Spin-polarized electrons in the n = 1 Landau level at ν = 1/3 with Coulomb repulsion: bounds in the thermodynamic limit

Spin-polarized electrons are restricted to the n = 1 Landau level of the infinite plane, at filling ν = 1/3. In units of the magnetic length ℓ and e²/ℓ, the potential's Fourier transform is 2πf(q)/q with f = 1, the level's form factor is F(q) exp(−q²/4) with F = 1 − (1/2) q², and a uniform background cancels the q = 0 term. Bound e, the least energy per particle of a translation-invariant state.

Bounds are rounded outwards (lower ones down, upper ones up). Gaps come from the printed numbers.

A full level has the exchange energy −X, with X = ½∫ f F² exp(−q²/2) dq ≈ 0.47000 (rounded up), and uniform Hartree–Fock has e₀ = −νX ≈ −0.1567. Fourier components b_G of the local filling add Σ b_G² U(G)/(2ν), where U is the direct minus the exchange potential. These periodic states (the crystals are triangular), averaged over translations, bound e from above. Each shows its first shells with |b_G| > 0.002, with U at the unrounded G, and r collects the other shells and the rounding.
Stripes of wave number 1.25, G ≈ 1.25, 2.50, 5.00: e₀ + (3/2)·[2·0.276²·(−0.516) + 2·0.138²·(−0.408) + 2·0.069²·(−0.216) + r] ≤ −0.303, with r ≈ −0.0014.
Electron crystal, G ≈ 1.56, 2.69, 3.11: e₀ + (3/2)·[6·0.182²·(−0.489) + 6·0.055²·(−0.401) + 6·0.029²·(−0.372) + r] ≤ −0.3164, with r ≈ −0.00014.
Two-electron bubbles, G ≈ 1.10, 1.90, 2.20: e₀ + (3/2)·[6·0.172²·(−0.494) + 6·0.013²·(−0.442) + 6·0.021²·(−0.420) + r] ≤ −0.312, with r ≈ −0.0147.
Three-electron bubbles, G ≈ 0.90, 1.56, 1.80: e₀ + (3/2)·[6·0.170²·(−0.378) + 6·0.006²·(−0.489) + 6·0.027²·(−0.454) + r] ≤ −0.281, with r ≈ −0.01525.

The pair projector on relative angular momentum m has the Fourier transform 4π L_m(q²) exp(−q²/2), with Laguerre's L_m. A positive-definite interaction costs at least its Hartree energy less its self-energy, which for that projector is ν − (−1)^m per particle. Pairs with even m don't occur, so their energies can be changed freely, and the others can be lowered. So add any pair energies w_m with w_m ≤ 0 for odd m and P(q) = f F² + 2q Σ w_m L_m(q²) ≥ 0 for q ≥ 0. Then e ≥ −X − (2/3) Σ_even w_m + (4/3) Σ_odd w_m.
With w₀, …, w₄ = −0.0995, 0, −0.0966, −0.0128, 0.0001, Σ w_m L_m(x) = −0.2088 + 0.2312 x − 0.1344 x²/2! + 0.0124 x³/3! + 0.0001 x⁴/4!, at x = q². An exact root count shows P ≥ 0, with local minima of 0.00014 at q ≈ 1.49 and 0.020 at q ≈ 2.94. So e ≥ −0.47 + (−2/3)·(−0.196) + (4/3)·(−0.0128) ≥ −0.3564.

The table gives the best such bound, with w_m to six places, as more m are used, so its rows are separate certificates that can beat the more coarsely rounded working above. It also describes the dual optimum (uncertified): the rings where P = 0, which carry all its structure factor, and its pairs per particle in each channel, which would be 2/3 without correlations.
m ≤ | e ≥ | gap | first rings, q | pairs, m = 1, 3, … | time
0 | −0.4700 | 96% | – | – | 40 ms
2 | −0.4700 | 96% | – | – | 0.1 s
4 | −0.3561 | 25% | 1.50, 2.96 | 0.14, 0 | 0.2 s
6 | −0.3550 | 24% | 1.57, 2.98, 3.55 | 0.02, 0, 2.90 | 0.2 s
8 | −0.3550 | 24% | 1.57, 2.98, 3.55 | 0.02, 0, 2.89, 0.94 | 0.3 s
12 | −0.3547 | 24% | 1.55, 2.76, 3.30 | 0.05, 0, 2.66, 0.51 | 0.4 s
20 | −0.3545 | 24% | 1.53, 2.38, 2.93 | 0.06, 0, 2.52, 0.65 | 0.5 s
32 | −0.3545 | 24% | 1.52, 2.38, 2.66 | 0.07, 0, 2.47, 0.73 | 0.9 s
So −0.3545 ≤ e ≤ −0.3164, with the lower bound from the row m ≤ 20, whose own certificate isn't printed. Gaps are shares of e₀ − (−0.3164) = 0.1597, and include the trial state's error.

Other fillings, with m ≤ 20:
ν | e ≥ | e ≤ | best state tried
1/6 | −0.2883 | −0.2745 | electron crystal
1/4 | −0.3307 | −0.3025 | electron crystal
2/5 | −0.3691 | −0.3322 | two-electron bubbles
1/2 | −0.3896 | −0.3533 | two-electron bubbles